Weighted clusters for the spin-1 Heisenberg model with single-ion anisotropy on a 1/4-depleted triangular lattice, J = (1, 0.4, 0.6), Δ = 1, D = −0.5

Spins 1 sit on an infinite triangular lattice with 1/4 of its sites removed. Its 2D cell has three sites (A1, A2, B), and B(1,0) is B shifted by (1,0) cells. Each cell's six bonds form three symmetry classes:
class 1, J₁ = 1: A1–B, A1–B(1,0), A2–B, A2–B(1,0) (making one-dimensional strands)
class 2, J₂ = 0.4: A1–A2(0,−1) (making dimers)
class 3, J₃ = 0.6: A1–A2 (making dimers)
H = Σ J (SˣᵢSˣⱼ + SʸᵢSʸⱼ + Δ SᶻᵢSᶻⱼ) + D Σ (Sᶻᵢ)² counts each bond once, with Δ = 1, D = −0.5 and ħ = 1. Bound the ground-state energy per site, e.

Bounds are rounded outwards (lower ones down, upper ones up). Gaps and percentages come from the printed numbers.

Let t₁, t₂, t₃ be the means of ⟨SˣSˣ + SʸSʸ⟩ over each class, z₁, z₂, z₃ those of ⟨SᶻSᶻ⟩ over each class and q(A), q(B) those of ⟨(Sᶻ)²⟩ over each letter's sites. Then e = (4/3)t₁ + (2/15)t₂ + 0.2 t₃ + (4/3)z₁ + (2/15)z₂ + 0.2 z₃ − (1/3)q(A) − (1/6)q(B). One bond splits by its total Sᶻ, with levels −2, 1, −1, −1, 1, 1 in class 1; −0.8, 0.4, −0.4, −0.4, 0.4, 0.4 in class 2; −1.2, 0.6, −0.6, −0.6, 0.6, 0.6 in class 3. (Sᶻ)² is 0 or 1. Term by term, e ≥ −(4/3) × 2 − (1/3) × 0.8 − (1/3) × 1.2 − 0.5 > −3.8334.

Any state bounds e from above. These repeat a unit along the given cell vectors, perhaps with commuting or disjoint gates on top, so that interval arithmetic can evaluate them on the infinite lattice.
optimized unit | repeated by | e ≤
six unentangled spins | (1,0) (0,2) | −1.7666
two 9-site clusters | (3,0) (1,2) | −1.9497
two 9-site clusters joined by two 3-site gates | (3,0) (0,2) | −1.9890

For Anderson's cluster bound, spread one cell's total couplings, 4 for t₁, 0.4 for t₂, 0.6 for t₃, 4 for z₁, 0.4 for z₂, 0.6 for z₃, −1 for q(A) and −0.5 for q(B), over the matching terms in a cluster, to make an operator W. Averaged over its symmetry copies, ⟨W⟩ = 3e in the ground state, so e ≥ λ/3 for its lowest eigenvalue λ. The weights can be tuned, and other terms added with weights that cancel over equivalent places, since neither changes that average. These are five of 31 clusters tried with tuned weights, each the best trade-off of bound and simplicity in its size range, except III, picked as a weaker contrast:
I, a class-1 bond with three of its five neighbours: A1, B, A1(−1,0), A2(−1,0), A2(0,−1)
II, a class-1 bond with four of its five neighbours: A1, B, A2, A1(−1,0), A2(−1,0), A2(0,−1)
III, a class-3 bond with its four neighbours: A1, A2, B, B(1,0), A1(0,1), A2(0,−1)
IV, B with its four neighbours and two further sites: B, A1(−1,0), A2(−1,0), A1, A2, B(−1,0), A2(−1,−1)
V, A1 with its four neighbours and four further sites: A1, A2(0,−1), A2, B, B(1,0), A1(1,0), A1(−1,0), A2(1,0), A2(−1,0)

The table has certified lower bounds on e, with the number of free weights in brackets. The gap is from a row's best bound to the best trial state's energy, relative to 1.6557, that state's depth below the infinite-temperature energy −1/3.
cluster | sites | bonds by class | equal weights | tuned weights | added pair terms | added three-site terms | gap | seconds
I | 5 | 3+1+1 | −2.1772 | −2.1647 (7) | −2.1644 (9) | −2.1637 (15) | 11% | 0.3
II | 6 | 4+1+2 | −2.0965 | −2.0719 (12) | −2.0701 (22) | −2.0700 (70) | 4.9% | 1
III | 6 | 4+2+1 | −2.2477 | −2.2054 (1) | none free | none free | 13% | 0.5
IV | 7 | 6+1+2 | −2.1157 | −2.0447 (17) | −2.0414 (35) | −2.0401 (138) | 3.1% | 43
V | 9 | 8+1+3 | −2.0703 | −2.0258 (12) | −2.0219 (28) | not run | 2.0% | 15
On V, tuned weights close 55% of the gap from −2.0703 and added pair terms 4.8%. The 5 sites of I beat the 6 of III by 0.0417.

Number the sites of I from 1 to 5. Each row's terms share its weight evenly.
for | terms | equal weight | mean in a ground state of that W | tuned weight
t₁ | 1–2 | 4/3 | −0.565 | 1.62
t₁ | 2–3 | 4/3 | −0.603 | 1.19
t₁ | 2–4 | 4/3 | −0.603 | 1.19
t₂ | 1–5 | 0.4 | −0.540 | 0.4
t₃ | 3–4 | 0.6 | 0.205 | 0.6
z₁ | 1–2 | 4/3 | −0.704 | 1.51
z₁ | 2–3 | 4/3 | −0.742 | 1.25
z₁ | 2–4 | 4/3 | −0.742 | 1.24
z₂ | 1–5 | 0.4 | −0.845 | 0.4
z₃ | 3–4 | 0.6 | 0.795 | 0.6
q(A) | 1 | −0.25 | 0.869 | −1.35
q(A) | 3 | −0.25 | 0.900 | 0.06
q(A) | 4 | −0.25 | 0.900 | 0.06
q(A) | 5 | −0.25 | 0.917 | 0.23
q(B) | 2 | −0.5 | 0.800 | −0.5
Equal weights let t₁ be −0.603 on 2–4 but −0.565 on the equivalent 1–2. Tuning gives these two terms the weights 1.2 and 1.6, and both means become −0.609 in a mixture of the tuned W's lowest states. For total Sᶻ = 0, 1, 2, 3, 4, W's lowest levels are −6.4958, −6.4940, −6.3398, −5.6627, −1.3984, and no other sector goes below the least of them. With these rounded weights, interval Cholesky factorization proves W ≥ −6.4959, so e ≥ −2.1653. The table's −2.1647 comes from a separate certificate, with the weights tuned to seven decimals.

The best lower bound is the table's entry for V with added pair terms, whose certificate isn't printed. So −2.0219 ≤ e ≤ −1.9890, which is 0.2224 to 0.2553 below the unentangled state's −1.7666. Diagonalizing 9 sites with periods (2,−1) (1,1) gives an uncertified −1.7522, which the upper bound rules out for the infinite lattice.
uncertified mean | optimum of cluster V | best trial state | difference × coefficient in e
t₁ | −0.4278 | −0.3541 | 0.0983
t₂ | −0.3558 | 0.0000 | 0.0474
t₃ | 0.1708 | 0.1186 | −0.0104
z₁ | −0.7817 | −0.8531 | −0.0952
z₂ | −0.8265 | −0.8778 | −0.0068
z₃ | 0.7899 | 0.8813 | 0.0183
q(A) | 0.9018 | 0.9415 | −0.0132
q(B) | 0.8578 | 0.8920 | −0.0057
The last column adds up to 0.0327, which differs from cluster V's gap of 0.0329 owing to rounding.

Retuning cluster IV, without added terms, at other values of D gives these bounds, beside some of its uncertified means:
D | e ≥ | q(A) | q(B)
−1.1 | −2.5823 | 0.94 | 0.90
−0.9 | −2.3991 | 0.92 | 0.88
−0.7 | −2.2195 | 0.90 | 0.86
−0.3 | −1.8772 | 0.83 | 0.78
−0.1 | −1.7211 | 0.74 | 0.72
0.3 | −1.4749 | 0.51 | 0.57
Used as a trial state at another D, the original ground state has energy e + ((2/3)q(A) + (1/3)q(B))(D + 0.5), which can't be below that row's bound. Since e ≤ −1.9890, D = −0.1 gives (2/3)q(A) + (1/3)q(B) ≥ (−1.7211 + 1.9890)/0.4 ≥ 0.669 and D = −1.1 gives (2/3)q(A) + (1/3)q(B) ≤ (−2.5823 + 1.9890)/(−0.6) ≤ 0.989.